Densest packings on the honeycomb lattice that avoid given separations

The infinite honeycomb lattice consists of the integer points (x, y) with x − y not divisible by 3, with metric R² = x² + xy + y². Each site has an occupation n = 0 or 1. Pairs fall into symmetry classes, and no two particles may form a pair of an excluded class.

class | R² | example | pairs per site
1 | 1 | (1,0) to (0,1) | 3/2
2 | 3 | (2,0) to (0,1) | 3
3 | 4 | (−1,0) to (1,0) | 3/2
4 | 7 | (−2,0) to (0,1) | 3
5 | 9 | (−2,0) to (1,0) | 3
6 | 12 | (−2,0) to (0,2) | 3
7 | 13 | (4,0) to (0,1) | 3
8 | 16 | (−2,0) to (2,0) | 3/2

Bound the greatest density θ of this hard-core gas, over all configurations, when the excluded classes are {1, 2, 3, 4, 5}, {1, 2, 3, 4, 5, 6}, {1, 2, 3, 4, 5, 6, 7} or {1, 2, 3, 4, 5, 6, 7, 8}.

An inequality that holds in every state of a small cluster can be averaged over all the cluster's symmetry images. That makes it a linear constraint on θ = ⟨n⟩ in any configuration, periodic or not. Below, a, b, c, … are the values on a cluster's sites, in order, and brackets give the classes of their pairs.

Excluding {1, 2, 3, 4, 5}.
On the pair a (1,0), b (0,1) [excluded], ⟨(1−a)(1−b)⟩ = 1 − 2θ ≥ 0. Hence θ ≤ 1/2.
On the triangle a (1,0), b (2,0), c (0,1) [all pairs excluded], only one particle fits, so 1 − 3θ ≥ 0. Hence θ ≤ 1/3.
On a (0,−1), b (1,−1), c (−1,0), d (1,0), e (2,0), f (−1,1), g (0,1), k (0,2) [all pairs excluded], only one particle fits, so 1 − 8θ ≥ 0. Hence θ ≤ 1/8.
With particles only at (1,0), with periods (2,2), (−2,4) (8-site 2×2 cell), θ = 1/8 is attained.

Excluding {1, 2, 3, 4, 5, 6}.
On a (2,−2), b (0,−1), c (1,−1), d (3,−1), e (−2,0), f (−1,0), g (1,0), k (2,0), l (−1,1), m (0,1), o (2,1), p (−2,2), r (0,2), s (1,2), t (−2,3), u (−1,3), add these lines, whose means follow the arrows:
  t + u − (a + b + c + d + f + g + k + l + m + o + p + r + s) → −11θ
  as + bs + df + fo + op − (bu + ct + kt) − 2eu → 0, in a further class 7, with R² = 13
  ap − du → 0, in a further class 8, with R² = 16
  dp − au → 0, in a further class 9, with R² = 19
  2de − (at + dt) → 0, in a further class 10, with R² = 21
Over 37 allowed states the least sum is −1, so 1 − 11θ ≥ 0. Hence θ ≤ 1/11.
With particles only where 4x − y ≡ 1, 17 mod 33 (22-site cell), θ = 1/11 is attained.

Excluding {1, 2, 3, 4, 5, 6, 7}.
On a (2,−2), b (3,−2), c (0,−1), d (1,−1), e (3,−1), f (4,−1), g (−1,0), k (1,0), l (2,0), m (4,0), o (−1,1), p (0,1), r (2,1), s (3,1), t (−2,2), u (0,2), v (1,2), w (3,2), β (−1,3), γ (1,3), add:
  −2(c + f + o + s) − 3(g + m) − 4(a + b + d + e + k + l + p + r + u + v) → −54θ
  2(aw + bt) + cm + fg + gs + mo − 2(cγ + fβ + ow + st) → 0, in class 10
  2gm − 2tw → 0, in a further class 11, with R² = 25
Over 55 allowed states the least sum is −4, so 2 − 27θ ≥ 0. Hence θ ≤ 2/27.
With particles only at (4,−3), (0,1), (5,1), (0,5), with periods (9,0), (0,9) (54-site 3√3×3√3 cell), θ = 2/27 is attained.

Excluding {1, 2, 3, 4, 5, 6, 7, 8}.
On a (0,−2), b (2,−2), c (3,−2), d (0,−1), e (1,−1), f (3,−1), g (−2,0), k (−1,0), l (1,0), m (2,0), o (−1,1), p (0,1), r (2,1), s (−2,2), t (0,2), u (1,2), add:
  g − (a + b + c + d + e + f + k + l + m + o + p + r + s + t + u) → −14θ
  ar + fs − (cg + gu) → 0, in class 9
  au + cs − (fg + gr) → 0, in class 10
Over 25 allowed states the least sum is −1, so 1 − 14θ ≥ 0. Hence θ ≤ 1/14.
With particles only where 4x − y ≡ 2 mod 21 (14-site √7×√7 cell), θ = 1/14 is attained.

excluded classes | sites in the largest cluster that the bound uses | upper bound | packing's density | gap relative to that density
{1, 2, 3, 4, 5} | 8 | 1/8 | 1/8 | 0
{1, 2, 3, 4, 5, 6} | 16 | 1/11 | 1/11 | 0
{1, 2, 3, 4, 5, 6, 7} | 20 | 2/27 | 2/27 | 0
{1, 2, 3, 4, 5, 6, 7, 8} | 16 | 1/14 | 1/14 | 0